A gap by homotopy, when a simple bound is too crude: 5 electrons in 5 orbitals of the radical cation of ethanimine with its N–H8 bond stretched to 1.15 Å

C₂H₅N⁺, the radical cation of ethanimine (SMILES CC=N, with its heavy atoms numbered from the left), with its N–H8 bond stretched from 1.01 to 1.15 Å. Bond lengths in Å: C2–N 1.22. We keep 5 electrons in 5 localized ROHF/def2-SVP orbitals of the doublet, and freeze the other 18. Filled in the mean field: 1 = σ(N–H8), 2 = π(C2–N). Half filled: 3 = sp(N). Empty: 4 = σ*(N–H8), 5 = π*(C2–N).
H = Σ h_pq E_pq + ½ Σ (pq|rs) (E_pq E_rs − δ_qr E_ps), where E_pq = a†_p↑ a_q↑ + a†_p↓ a_q↓. It is defined by these rounded integrals, in millihartree, with h_pq = h_qp and (pq|rs) = (qp|rs) = (rs|pq). Any others are small, and are set to zero.
h11 = −3352, h22 = −2821, h33 = −2888, h44 = −2249, h55 = −2048, h13 = −62, h14 = −420, h25 = 455, h34 = 68
(11|11) = 752, (11|22) = 498, (11|33) = 555, (11|44) = 640, (11|55) = 390, (22|22) = 566, (22|33) = 527, (22|44) = 422, (22|55) = 490, (33|33) = 652, (33|44) = 465, (33|55) = 434, (44|44) = 653, (44|55) = 335, (55|55) = 547
(12|12) = 42, (13|13) = 63, (14|14) = 151, (15|15) = 26, (23|23) = 26, (24|24) = 15, (25|25) = 130, (34|34) = 34, (35|35) = 15, (45|45) = 10
(11|13) = −11, (11|14) = 90, (11|25) = −146, (11|34) = 12, (22|13) = 15, (22|14) = 116, (22|25) = −83, (22|34) = −33, (33|13) = 52, (33|14) = 127, (33|25) = −121, (33|34) = −28, (44|13) = −34, (44|14) = −5, (44|25) = −112, (44|34) = 26, (55|13) = 10, (55|14) = 84, (55|25) = 32, (55|34) = −29
(12|15) = −32, (12|23) = 10, (12|24) = 21, (12|35) = −9, (12|45) = −18, (13|14) = 25, (13|25) = −13, (13|34) = 14, (14|25) = −50, (14|34) = −38, (15|23) = −8, (15|24) = −16, (15|35) = 9, (15|45) = 15, (23|24) = 1, (23|35) = −17, (23|45) = −2, (24|35) = −2, (24|45) = −12, (25|34) = 1, (35|45) = 2

The aim is a proved window on the lowest doublet level of one symmetry, starting from an operator below H whose levels can be written down. The exact low levels and their states were computed first, by diagonalization. No proof relies on them, but they were used to pose the problem, and help to choose the symmetry, where to start, which bounds to try or keep and when to stop. A ket such as |2ud0u⟩ is the normalized, spin-adapted configuration with those occupations n1, n2, …, where u and d are single electrons that raise and lower the running spin by ½ (Condon–Shortley phases, creators in orbital order). Numbers are shown rounded, so 0.00 need not be exactly zero, and bounds are rounded outwards. Any number whose inputs aren't all shown comes from unrounded values, and a list of the lowest or largest may stop within a tie.

Setting up
Every term of H conserves the parity of n2 + n5. E₁ ≤ E₂ ≤ … are the levels of H on the 39 doublet configurations of 5 electrons with n2 + n5 even.
Measure energies from ⟨22u00|H|22u00⟩ = 2h11 + 2h22 + h33 + (11|11) + (22|22) + 4(11|22) + 2(11|33) + 2(22|33) − 2(12|12) − (13|13) − (23|23) = −2·3352 − 2·2821 − 2888 + 752 + 566 + 4·498 + 2·555 + 2·527 − 2·42 − 63 − 26 = −9933. The mean field of |22u00⟩, F_pq = h_pq + Σ_r n_r [(pq|rr) − ½(pr|rq)], has F11 = −1122.5, F22 = −787, F33 = −487, F44 = 157, F55 = −17.5, F13 = −27 and F34 = −14, with the rest at most 1 in size.
The lowest diagonal energies:
  |22u00⟩ at 0
  ⟨2ud0u|H|2ud0u⟩ = F55 − F22 − (22|55) + 1.5(23|23) + ½(25|25) = −17.5 + 787 − 490 + 1.5·26 + ½·130 = 383.5 (π → π*)
  ⟨u2200|H|u2200⟩ = F33 − F11 + ½(33|33) − (11|33) + ½(13|13) = −487 + 1122.5 + ½·652 − 555 + ½·63 = 438 (σ → sp(N))
  |2uu0d⟩ at 476.5, |220u0⟩ at 522, |202u0⟩ at 727

A trial state for E₁
Let ψ be the normalized lowest state in a trial space of selected configurations, with the mean μ (an upper bound), the residual r = (H − μ)ψ and the variance σ² = |r|². Select |22u00⟩. Then μ = 0.0 and σ² = 51600. Adding a configuration f, with residual r and Δ = H_ff − μ, should lower μ by the second-order gain √(Δ²/4 + r²) − Δ/2 ≈ r²/Δ. Each addition cancels its share of σ², but brings new residuals.
Candidates to add:
  |20u02⟩ (π² → π*²): r = 130, Δ = 952, gain 17, share 33%
  |uuudd⟩: r = 48, Δ = 1314, gain 1.8, share 4%
  |uduud⟩: r = 57, Δ = 1146, gain 2.8, share 6%
  |02u20⟩ (σ² → σ*²): r = 151, Δ = 1706, gain 13, share 44%
Add |20u02⟩, |uduud⟩ and |02u20⟩, the best three of these for μ. Then μ = −32.79 and σ² = 8390. If the first level is E and the second is at least β > μ, then ⟨(H − E)(H − β)⟩ ≥ 0 gives Temple's bound E ≥ μ − σ²/(β − μ), whose last term is the loss.

Dropping every square
For any occupations ν, put ρ_pp = n_p − ν_p and, for p < q, ρ_pq = E_pq + E_qp. With a and b running over these pairs, H = c + Σ u_a ρ_a + W, where W = ½ Σ (a|b) ρ_a ρ_b and u_pq = h_pq + Σ_r [ν_r (pq|rr) − ½(pr|rq)]. Any part of W with a positive definite matrix is a sum of squares and can be dropped, as in Onsager's argument.
Take ν from |22u00⟩, so that u_pq = F_pq + ½ Σ_r (ν_r − 1)(pr|rq):
  u11 = −1122.5 + ½(752 + 42 − 151 − 26) = −814
  u22 = −787 + ½(42 + 566 − 15 − 130) = −555.5
  u33 = −487 + ½(63 + 26 − 34 − 15) = −467
  u44 = 157 + ½(151 + 15 − 653 − 10) = −91.5
  u55 = −17.5 + ½(26 + 130 − 10 − 547) = −218
  u14 = 1 + ½(90 + 21 + 5 − 15) = 51.5
  u25 = −0.5 + ½(−32 − 83 + 12 − 32) = −68
  u13 = −13, u34 = −15
There W has the mean ½ Σ (pq|pq)⟨ρ_pq²⟩ = ½·63 + 151 + 26 + ½·26 + 15 + 130 + ½·34 + ½·15 = 391, so c = −391. The rounded matrix (a|b) is positive definite, by an exact check, once 1 is added to each (pq|pq) with p < q. As ρ_pq² ≤ 4, this shows that W ≥ −½·1·4·10 = −20. That leaves the one-electron operator 2795 + Σ u_pq E_pq. Rotating the orbitals within each symmetry to diagonalize u turns its diagonal into −818.1, −568.7, −467.3, −87.2 and −204.8. The lowest fillings in this sector:
  22100, one doublet: 2795 − 2·818.057 − 2·568.686 − 467.26 = −445.7
  12200, one doublet: −445.7 + 818.1 − 467.3 = −94.9
  21101, two doublets: −445.74 + 568.69 − 204.81 = −81.9
  22010, one doublet: −445.74 + 467.26 − 87.2 = −65.7
  20210, one doublet: −445.7 + 2·568.7 − 467.3 − 87.2 = 137.2
  11201, two doublets: −445.74 + 818.06 + 568.7 − 467.3 − 204.8 = 268.9
  20102, one doublet: −445.74 + 2·568.69 − 2·204.8 = 282.0
So E₁ ≥ −446, E₂ ≥ −95, E₆ ≥ 137 and E₇ ≥ 268. With β = −95, which isn't above μ, there's no bound yet.

Putting the squares back gradually
Call that one-electron operator B. As V = H − B ≥ 0, every level of H(s) = B + sV rises with s. So start from a level of B that is high enough, and raise s, so that the level below rises towards it. A lower bound on that level there holds for all larger s, which leaves one level fewer to follow (Goerisch's and Plum's homotopy).
The eigenvalues θ₁ ≤ θ₂ ≤ … of H in a trial space of selected configurations (Ritz values) bound the levels from above. Their unit vectors φ_k, with the largest coefficient positive, have residuals r_k = (H − θ_k)φ_k outside that space. Lehmann's bound is Temple's for m states at once. If level m + 1 is at least β > θ_m, then levels 1 to m are at least the eigenvalues, in order, of the matrix L_kl = θ_k δ_kl − r_k·r_l/√((β − θ_k)(β − θ_l)). For every s, select the 36 configurations with at most three electrons moved from |22u00⟩. Each bound is L's top eigenvalue. At each stage, scan all the remaining s up to 1, in steps of 0.02, and take the one with the highest bound plus 15s, which favours long steps. The rows show that s, up to two others near it and the one nearest the estimate. The homotopy was run from each of B's levels 3 to 8, in each of two trial spaces. The run below was picked, among those of at most four stages that raise s at least twice, for a wide gap at a low cost.
At s = 0, θ₆ = 137 belongs to 1.00|202u0⟩ + 0.07|u0220⟩ + …, in which ⟨V⟩ = 614. So it should reach β = 268 near s = 131/614 = 0.21. From the scan:
  s = 0.18: θ₆ = 245.6, L66 = 245.6 − 18.6/22.4 = 244.8, level 6 ≥ 244
  s = 0.2: θ₆ = 257.4, L66 = 257.4 − 23.7/10.6 = 255.2, level 6 ≥ 255
  s = 0.22: θ₆ = 269.2, too far
  s = 0.24: θ₆ = 280.9, too far
Take s = 0.2, so E₆ ≥ 255.
At s = 0.2, θ₅ = 57 belongs to 0.97|220u0⟩ − 0.17|2u0ud⟩ + …, in which ⟨V⟩ = 574. So it should reach β = 255 near s = 0.2 + 198/574 = 0.54. From the scan:
  s = 0.48: θ₅ = 215.6, L55 = 215.58 − 48.8/39.4 = 214.3, level 5 ≥ 214
  s = 0.54: θ₅ = 247.2, L55 = 247.225 − 153.5/7.775 = 227.5, the other entries lift the top eigenvalue to 231.3, level 5 ≥ 231
  s = 0.56: θ₅ = 257.5, too far
Take s = 0.54, so E₅ ≥ 231. There θ₄ = 234.8 leaves no room for another step, but the same matrix gives E₄ ≥ 225.
At s = 0.54, θ₃ = 190 belongs to 0.97|u2200⟩ + 0.14|2uu0d⟩ + …, in which ⟨V⟩ = 478. So it should reach β = 225 near s = 0.54 + 35/478 = 0.61. From the scan:
  s = 0.54: θ₃ = 189.5, L33 = 189.546 − 34.4/35.5 = 188.6, level 3 ≥ 188
  s = 0.6: θ₃ = 218.0, L33 = 218.05 − 34.03/6.95 = 213.15, level 3 ≥ 213
  s = 0.62: θ₃ = 227.5, too far
Take s = 0.6, so E₃ ≥ 213.
At s = 0.6, θ₂ = 155 belongs to 0.84|2ud0u⟩ − 0.53|2uu0d⟩ + …, in which ⟨V⟩ = 374. So it should reach β = 213 near s = 0.6 + 58/374 = 0.76. From the scan:
  s = 0.66: θ₂ = 177.1, L22 = 177.1 − 23.1/35.9 = 176.5, level 2 ≥ 176
  s = 0.74: θ₂ = 206.7, L22 = 206.67 − 36.2/6.33 = 200.95, level 2 ≥ 200
  s = 0.76: θ₂ = 214.0, too far
Take s = 0.74, so E₂ ≥ 200.

Closing the window on E₁
With β = 200, E₁ ≥ −32.79 − 8390/232.8 = −68.9. From here, aim for a window of at most 10 on E₁.

Improving the trial state for E₁
The largest |r| are 44 on |u2020⟩, 33 on |00u22⟩ and 32 on |2uu0d⟩. Totals above each cut:
  above 30: four configurations, gain 4.5, share 60%
  above 20: eight configurations, gain 6.2, share 85%
  above 10: 12 configurations, gain 6.8, share 94%
This step's goal is to bring the window on E₁ below 9.2. Of the cuts on |r| that were tried (30 and 20), take the highest that meets the goal. Add all above 20, which takes the trial space from four to 12 configurations. Then μ = −39.0 and σ² = 1470. So E₁ ≥ −39.0 − 1470/239 = −45.2.

Result
So E₁ lies in [−45.2, −39], a window of 6.2. Diagonalization gives E₁ = −40.77 and E₂ = 301 (computed).

A second case: two C–H σ bonds and one unpaired electron of the radical cation of ethanimine with its C1–C2 bond stretched to 3.30 Å

C₂H₅N⁺, the radical cation of ethanimine (SMILES CC=N, with its heavy atoms numbered from the left), with its C1–C2 bond stretched from 1.47 to 3.30 Å. Bond lengths in Å: C1–H4, C1–H5 1.09. We keep 5 electrons in 5 delocalized ROHF/6-31G orbitals of the doublet, named by their main parts, and freeze the other 18. Filled in the mean field: 1 = σ(C1–H4) + σ(C1–H5), 2 = σ(C1–H4) − σ(C1–H5). Half filled: 3 = sp(C1). Empty: 4 = σ*(C1–H5) + σ*(C1–H4), 5 = σ*(C1–H5) − σ*(C1–H4).
Now H has these integrals:
h11 = −2876, h22 = −2551, h33 = −2265, h44 = −1848, h55 = −1821, h13 = −13, h14 = −310, h15 = 7, h24 = 6, h25 = 209, h34 = 22, h35 = −1
(11|11) = 599, (11|22) = 527, (11|33) = 454, (11|44) = 550, (11|55) = 515, (22|22) = 523, (22|33) = 434, (22|44) = 499, (22|55) = 517, (33|33) = 532, (33|44) = 419, (33|55) = 450, (44|44) = 542, (44|55) = 503, (55|55) = 541
(12|12) = 138, (13|13) = 53, (14|14) = 111, (15|15) = 53, (23|23) = 22, (24|24) = 70, (25|25) = 118, (34|34) = 26, (35|35) = 29, (45|45) = 110
(11|12) = 1, (11|13) = −15, (11|14) = 91, (11|15) = −2, (11|24) = −1, (11|25) = −25, (11|34) = −1, (11|45) = −2, (22|12) = −1, (22|13) = −9, (22|14) = 40, (22|15) = −2, (22|25) = −36, (22|34) = −1, (22|45) = 1, (33|13) = 43, (33|14) = 92, (33|15) = −2, (33|24) = −3, (33|25) = −99, (33|34) = −7, (33|45) = 1, (44|12) = −5, (44|13) = −25, (44|14) = 63, (44|15) = −3, (44|24) = 3, (44|25) = −3, (44|34) = −3, (44|35) = 2, (44|45) = 4, (55|12) = 6, (55|13) = −3, (55|14) = 40, (55|15) = 1, (55|23) = −1, (55|24) = −5, (55|25) = −47, (55|35) = −2, (55|45) = −5
(12|15) = 32, (12|23) = −3, (12|24) = −59, (12|34) = −1, (12|35) = −40, (12|45) = −110, (13|14) = 9, (13|24) = −1, (13|25) = −29, (13|34) = 21, (13|45) = 1, (14|15) = −2, (14|24) = −3, (14|25) = −79, (14|34) = −19, (14|35) = 1, (14|45) = −1, (15|23) = −17, (15|24) = −54, (15|25) = 4, (15|34) = 1, (15|35) = −4, (15|45) = −46, (23|24) = 10, (23|35) = −15, (23|45) = 11, (24|25) = 2, (24|34) = 1, (24|35) = 18, (24|45) = 68, (25|34) = 18, (25|35) = −1, (25|45) = −2, (34|45) = 1, (35|45) = 30

The aim is a proved window on the lowest doublet level, starting from an operator below H whose levels can be written down. Again the exact levels and states were used to pose the problem, and help to choose where to start, which bounds to try or keep and when to stop.

Setting up
E₁ ≤ E₂ ≤ … are the levels of H on the 75 doublet configurations of 5 electrons.
Measure energies from ⟨22u00|H|22u00⟩ = 2h11 + 2h22 + h33 + (11|11) + (22|22) + 4(11|22) + 2(11|33) + 2(22|33) − 2(12|12) − (13|13) − (23|23) = −2·2876 − 2·2551 − 2265 + 599 + 523 + 4·527 + 2·454 + 2·434 − 2·138 − 53 − 22 = −8464. The mean field of |22u00⟩ has F11 = −933.5, F22 = −689, F33 = −298, F44 = 475, F55 = 507.5 and F13 = −21.5, with the rest at most 4.5 in size.
The lowest diagonal energies:
  |22u00⟩ at 0
  ⟨2u200|H|2u200⟩ = F33 − F22 + ½(33|33) − (22|33) + ½(23|23) = −298 + 689 + ½·532 − 434 + ½·22 = 234
  ⟨u2200|H|u2200⟩ = F33 − F11 + ½(33|33) − (11|33) + ½(13|13) = −298 + 933.5 + ½·532 − 454 + ½·53 = 474
  ⟨220u0|H|220u0⟩ = F44 − F33 + ½(33|33) − (33|44) + ½(34|34) = 475 + 298 + ½·532 − 419 + ½·26 = 633

A trial state for E₁
Select |22u00⟩. Then μ = 0.0 and σ² = 57100.
Candidates to add:
  |20u20⟩: r = 70, Δ = 1537, gain 3.2, share 9%
  |20u02⟩: r = 118, Δ = 1625, gain 8.5, share 24%
  |ud20u⟩: r = −32.5, Δ = 1401.5, gain 0.75, share 2%
  |uduud⟩: r = 115, Δ = 1939, gain 6.8, share 23%
  |ududu⟩: r = −66.5, Δ = 1852, gain 2.4, share 8%
  |02u20⟩: r = 111, Δ = 1980, gain 6.2, share 22%
  |02u02⟩: r = 53, Δ = 2068, gain 1.4, share 5%
Add all but |ud20u⟩ and |02u02⟩, the best five of these for μ. Then μ = −28.8 and σ² = 7810.

Dropping every square
Take ν from |22u00⟩, so that u_pq = F_pq + ½ Σ_r (ν_r − 1)(pr|rq):
  u11 = −933.5 + ½(599 + 138 − 111 − 53) = −647
  u22 = −689 + ½(138 + 523 − 70 − 118) = −452.5
  u33 = −298 + ½(53 + 22 − 26 − 29) = −288
  u44 = 475 + ½(111 + 70 − 542 − 110) = 239.5
  u55 = 507.5 + ½(53 + 118 − 110 − 541) = 267.5
  u12 = −0.5, u13 = −19, u14 = 9, u15 = −2, u24 = 0.5, u25 = −13, u34 = −8.5, u35 = −0.5, u45 = −0.5
There W has the mean ½ Σ (pq|pq)⟨ρ_pq²⟩ = ½·53 + 111 + 53 + ½·22 + 70 + 118 + ½·26 + ½·29 = 417, so c = −417. The matrix (a|b) is positive definite, by an exact check, so W ≥ 0. That leaves the one-electron operator 2070 + Σ u_pq E_pq. Rotating the orbitals to diagonalize u turns its diagonal into −648.1, −452.7, −287.1, 239.7 and 267.7. The lowest fillings in this sector:
  22100, one doublet: 2070 − 2·648.1 − 2·452.73 − 287.1 = −418.8
  21200, one doublet: −418.8 + 452.7 − 287.1 = −253.2
  12200, one doublet: −418.8 + 648.09 − 287.15 = −57.9
  22010, one doublet: −418.8 + 287.15 + 239.73 = 108.1
  22001, one doublet: −418.8 + 287.15 + 267.75 = 136.1
  21110, two doublets: −418.8 + 452.73 + 239.73 = 273.7
  21101, two doublets: −418.8 + 452.73 + 267.75 = 301.7
So E₁ ≥ −419, E₂ ≥ −254, E₅ ≥ 136 and E₆ ≥ 273. With β = −254, which isn't above μ, there's no bound yet.

Putting the squares back gradually
For every s, select the 70 configurations with at most three electrons moved from |22u00⟩. The homotopy was run from each of B's levels 3 to 8, in each of two trial spaces. The run below was picked, among those of at most four stages that raise s at least twice, for a wide gap at a low cost.
At s = 0, θ₅ = 136 belongs to 1.00|2200u⟩ + 0.07|u2d0u⟩ + …, in which ⟨V⟩ = 496. So it should reach β = 273 near s = 137/496 = 0.28. From the scan:
  s = 0.16: θ₅ = 214.2, L55 = 214.2 − 0.154/58.8 = 214.2, level 5 ≥ 214
  s = 0.26: θ₅ = 261.8, L55 = 261.8 − 2.22/11.2 = 261.6, level 5 ≥ 261
  s = 0.28: θ₅ = 271.2, L55 = 271.16 − 3.22/1.84 = 269.4, level 5 ≥ 269
Take s = 0.28, so E₅ ≥ 269.
At s = 0.28, θ₄ = 248 belongs to 0.99|220u0⟩ + 0.12|u2du0⟩ + …, in which ⟨V⟩ = 484. So it should reach β = 269 near s = 0.28 + 21/484 = 0.32. From the scan:
  s = 0.28: θ₄ = 248.5, L44 = 248.5 − 4.05/20.5 = 248.3, level 4 ≥ 248
  s = 0.32: θ₄ = 267.7, L44 = 267.7 − 7.56/1.30 = 261.9, level 4 ≥ 261
  s = 0.34: θ₄ = 277.2, too far
Take s = 0.32, so E₄ ≥ 261.
At s = 0.32, θ₃ = 107 belongs to 0.99|u2200⟩ + 0.05|2ud0u⟩ + …, in which ⟨V⟩ = 499. So it should reach β = 261 near s = 0.32 + 154/499 = 0.63. From the scan:
  s = 0.6: θ₃ = 242.9, L33 = 242.9 − 110/18.1 = 236.8, level 3 ≥ 236
  s = 0.62: θ₃ = 252.4, L33 = 252.35 − 123/8.65 = 238.1, level 3 ≥ 238
  s = 0.64: θ₃ = 261.8, too far
Take s = 0.62, so E₃ ≥ 238.
At s = 0.62, θ₂ = 36 belongs to 0.99|2u200⟩ + 0.05|2020u⟩ + …, in which ⟨V⟩ = 449. So it should reach β = 238 near s = 0.62 + 202/449 = 1.07. From the scan:
  s = 0.94: θ₂ = 177.1, L22 = 177.1 − 465/60.9 = 169.5, level 2 ≥ 169
  s = 1: θ₂ = 203.0, L22 = 203.0 − 580/35.0 = 186.4, level 2 ≥ 186
Take s = 1, so E₂ ≥ 186.

Closing the window on E₁
With β = 186, E₁ ≥ −28.8 − 7810/215 = −65.2. From here, aim for a window of at most 2 on E₁.

Improving the trial state for E₁
The largest |r| are 49 on |02u02⟩, 33 on |ud20u⟩ and 28 on |00u22⟩. Totals above each cut:
  above 30: two configurations, gain 1.9, share 45%
  above 20: six configurations, gain 3.3, share 74%
  above 10: 15 configurations, gain 4.8, share 97%
  above 2: 27 configurations, gain 4.9, share 99.6%
This step's goal is to bring the window on E₁ below 1.8. Of the cuts on |r| that were tried (30, 20, 10 and 5), take the highest that meets the goal. Add all above 5, and then any whose new residuals are above it, which takes the trial space from six to 29 configurations. Then μ = −34.34 and σ² = 125. So E₁ ≥ −34.344 − 125/220 = −34.92.

Result
So E₁ lies in [−34.92, −34.34], a window of 0.58. Diagonalization gives E₁ = −34.427 and E₂ = 203 (computed).